An exotic atom with one τ⁻, one p̄ and four K⁻ around a charge 6

One τ⁻, one p̄ and four K⁻, with masses rounded to 11/3, 15/8 and 1, move in the continuum around a fixed point charge, with Coulomb forces alone: H = Σ (pᵢ²/(2mᵢ) − 6/rᵢ) + Σ 1/rᵢⱼ. The K⁻ are bosons. Bound the lowest energy E.

Final and intermediate bounds are rounded outwards (lower ones down, upper ones up). Gaps come from the printed bounds.

1. No repulsion. The 1s orbitals have exponents 22, 45/4 and 6 and energies −66, −135/4 and −18, so E ≥ −66 − 135/4 − 4·18 = −171.75.

2. Pair projections. By Cauchy–Schwarz, 1/rᵢⱼ is at least 1/⟨rᵢⱼ⟩ times the projector on both being in 1s. For 1s exponents a and b, ⟨r⟩ = 3/(2a) + 3/(2b) − (3a² + 7ab + 3b²)/(2(a + b)³). With lengths in units of 1/6:
τ⁻p̄: ⟨r⟩ = 3/(22/3) + 3/(15/4) − (3·(11/3)² + 7·(11/3)·(15/8) + 3·(15/8)²)/(2·(133/24)³) ≤ 0.9183, and 6/0.9183 ≥ 6.533
τ⁻K⁻: ⟨r⟩ = 3/(22/3) + 3/2 − (3·(11/3)² + 7·(11/3) + 3·1²)/(2·(14/3)³) ≤ 1.570, and 6/1.570 ≥ 3.821
p̄K⁻: ⟨r⟩ = 3/(15/4) + 3/2 − (3·(15/8)² + 7·(15/8) + 3·1²)/(2·(23/8)³) ≤ 1.739, and 6/1.739 ≥ 3.450
K⁻K⁻: ⟨r⟩ = 35/16 ≤ 2.188, and 6/2.188 ≥ 2.742
Leaving 1s costs at least 49.5 for τ⁻, 25.31 for p̄ and 13.5 for K⁻. The projectors commute, so it's enough to list the extra energy by how many of each species stay in 1s:
(1, 1, 4): 6.533 + 4·3.821 + 4·3.450 + 6·2.742 = 52.069
(1, 1, 3): 13.5 + 6.533 + 3·3.821 + 3·3.450 + 3·2.742 = 50.072
(1, 1, 2): 2·13.5 + 6.533 + 2·3.821 + 2·3.450 + 2.742 = 50.817
(1, 1, 1): 3·13.5 + 6.533 + 3.821 + 3.450 = 54.304
(1, 0, 4): 25.31 + 4·3.821 + 6·2.742 = 57.046
(1, 0, 3): 25.31 + 13.5 + 3·3.821 + 3·2.742 = 58.499
(0, 1, 4): 49.5 + 4·3.450 + 6·2.742 = 79.752
In all other cases the excitations alone cost more than the first row. The least is at (1, 1, 3), so E ≥ −687/4 + 50.072 ≥ −121.68.

3. A trial state. The orbital e^(−ar) has ⟨p²⟩ = a² and ⟨1/r⟩ = a, and repels e^(−br) by ab(a² + 3ab + b²)/(a + b)³. Use e^(−22r) for τ⁻, e^(−10r) for p̄ and e^(−3.4r) for K⁻.
τ⁻: 22²/(22/3) − 6·22 = −66
p̄: 10²/(15/4) − 6·10 ≤ −33.33
K⁻: 3.4²/2 − 6·3.4 = −14.62
τ⁻p̄: ⟨1/r⟩ = 22·10·(22² + 3·22·10 + 10²)/32³ ≤ 8.353
τ⁻K⁻: ⟨1/r⟩ = 22·3.4·(22² + 3·22·3.4 + 3.4²)/25.4³ ≤ 3.287
p̄K⁻: ⟨1/r⟩ = 10·3.4·(10² + 3·10·3.4 + 3.4²)/13.4³ ≤ 3.018
K⁻K⁻: ⟨1/r⟩ = 5·3.4/8 = 2.125
E ≤ −66 − 33.33 − 4·14.62 + 8.353 + 4·3.287 + 4·3.018 + 6·2.125 ≤ −111.48.

Result: −121.68 ≤ E ≤ −111.48. The gap is 16.9% of the trial energy's rise above step 1, 60.27. The trial orbitals correspond to charges of about 6.00 for τ⁻, 5.33 for p̄ and 3.40 for K⁻. Step 2 is limited by the escape of one K⁻ from 1s, which saves 1.997 against (1, 1, 4).

Second case. One τ⁻, one p̄ and four K⁻, with masses rounded to 11/3, 15/8 and 1, move in the continuum around a fixed point charge, with Coulomb forces alone: H = Σ (pᵢ²/(2mᵢ) − 12/rᵢ) + Σ 1/rᵢⱼ.

1. No repulsion. The 1s orbitals have exponents 44, 45/2 and 12 and energies −264, −135 and −72, so E ≥ −264 − 135 − 4·72 = −687.

2. Pair projections. With lengths in units of 1/12:
τ⁻p̄: ⟨r⟩ = 3/(22/3) + 3/(15/4) − (3·(11/3)² + 7·(11/3)·(15/8) + 3·(15/8)²)/(2·(133/24)³) ≤ 0.9183, and 12/0.9183 ≥ 13.06
τ⁻K⁻: ⟨r⟩ = 3/(22/3) + 3/2 − (3·(11/3)² + 7·(11/3) + 3·1²)/(2·(14/3)³) ≤ 1.570, and 12/1.570 ≥ 7.64
p̄K⁻: ⟨r⟩ = 3/(15/4) + 3/2 − (3·(15/8)² + 7·(15/8) + 3·1²)/(2·(23/8)³) ≤ 1.739, and 12/1.739 ≥ 6.90
K⁻K⁻: ⟨r⟩ = 35/16 ≤ 2.188, and 12/2.188 ≥ 5.48
Leaving 1s costs at least 198 for τ⁻, 101.2 for p̄ and 54 for K⁻.
(1, 1, 4): 13.06 + 4·7.64 + 4·6.90 + 6·5.48 = 104.1
(1, 1, 3): 54 + 13.06 + 3·7.64 + 3·6.90 + 3·5.48 = 127.12
(1, 0, 4): 101.2 + 4·7.64 + 6·5.48 = 164.64
(0, 1, 4): 198 + 4·6.90 + 6·5.48 = 258.48
In all other cases the excitations alone cost more than the first row. The least is at (1, 1, 4), so E ≥ −687 + 104.1 = −582.9.

3. A trial state. Use e^(−43r) for τ⁻, e^(−20r) for p̄ and e^(−9.6r) for K⁻.
τ⁻: 43²/(22/3) − 12·43 ≤ −263.8
p̄: 20²/(15/4) − 12·20 ≤ −133.3
K⁻: 9.6²/2 − 12·9.6 ≤ −69.1
τ⁻p̄: ⟨1/r⟩ = 43·20·(43² + 3·43·20 + 20²)/63³ ≤ 16.61
τ⁻K⁻: ⟨1/r⟩ = 43·9.6·(43² + 3·43·9.6 + 9.6²)/52.6³ ≤ 9.02
p̄K⁻: ⟨1/r⟩ = 20·9.6·(20² + 3·20·9.6 + 9.6²)/29.6³ ≤ 7.91
K⁻K⁻: ⟨1/r⟩ = 5·9.6/8 = 6
E ≤ −263.8 − 133.3 − 4·69.1 + 16.61 + 4·9.02 + 4·7.91 + 6·6 ≤ −553.1.

Result: −582.9 ≤ E ≤ −553.1. The gap is 22.3% of the trial energy's rise above step 1, 133.9. The trial orbitals correspond to charges of about 11.7 for τ⁻, 10.7 for p̄ and 9.60 for K⁻.

Third case. One τ⁻, one p̄ and four K⁻, with masses rounded to 11/3, 15/8 and 1, move in the continuum around a fixed point charge, with Coulomb forces alone: H = Σ (pᵢ²/(2mᵢ) − 20/rᵢ) + Σ 1/rᵢⱼ.

1. No repulsion. The 1s orbitals have exponents 220/3, 75/2 and 20 and energies −2200/3, −375 and −200, so E ≥ −2200/3 − 375 − 4·200 = −5725/3 ≥ −1908.4.

2. Pair projections. With lengths in units of 1/20:
τ⁻p̄: ⟨r⟩ = 3/(22/3) + 3/(15/4) − (3·(11/3)² + 7·(11/3)·(15/8) + 3·(15/8)²)/(2·(133/24)³) ≤ 0.9183, and 20/0.9183 ≥ 21.77
τ⁻K⁻: ⟨r⟩ = 3/(22/3) + 3/2 − (3·(11/3)² + 7·(11/3) + 3·1²)/(2·(14/3)³) ≤ 1.570, and 20/1.570 ≥ 12.73
p̄K⁻: ⟨r⟩ = 3/(15/4) + 3/2 − (3·(15/8)² + 7·(15/8) + 3·1²)/(2·(23/8)³) ≤ 1.739, and 20/1.739 ≥ 11.50
K⁻K⁻: ⟨r⟩ = 35/16 ≤ 2.188, and 20/2.188 ≥ 9.14
Leaving 1s costs at least 550 for τ⁻, 281.2 for p̄ and 150 for K⁻.
(1, 1, 4): 21.77 + 4·12.73 + 4·11.50 + 6·9.14 = 173.53
(1, 1, 3): 150 + 21.77 + 3·12.73 + 3·11.50 + 3·9.14 = 271.88
(1, 0, 4): 281.2 + 4·12.73 + 6·9.14 = 386.96
(0, 1, 4): 550 + 4·11.50 + 6·9.14 = 650.84
In all other cases the excitations alone cost more than the first row. The least is at (1, 1, 4), so E ≥ −5725/3 + 173.53 ≥ −1734.9.

3. A trial state. Use e^(−73r) for τ⁻, e^(−36r) for p̄ and e^(−18r) for K⁻.
τ⁻: 73²/(22/3) − 20·73 ≤ −733.3
p̄: 36²/(15/4) − 20·36 = −374.4
K⁻: 18²/2 − 20·18 = −198
τ⁻p̄: ⟨1/r⟩ = 73·36·(73² + 3·73·36 + 36²)/109³ ≤ 29.45
τ⁻K⁻: ⟨1/r⟩ = 73·18·(73² + 3·73·18 + 18²)/91³ ≤ 16.74
p̄K⁻: ⟨1/r⟩ = 36·18·(36² + 3·36·18 + 18²)/54³ ≤ 14.67
K⁻K⁻: ⟨1/r⟩ = 5·18/8 = 11.25
E ≤ −733.3 − 374.4 − 4·198 + 29.45 + 4·16.74 + 4·14.67 + 6·11.25 ≤ −1677.1.

Result: −1734.9 ≤ E ≤ −1677.1. The gap is 25.0% of the trial energy's rise above step 1, 231.3. The trial orbitals correspond to charges of about 19.9 for τ⁻, 19.2 for p̄ and 18.0 for K⁻.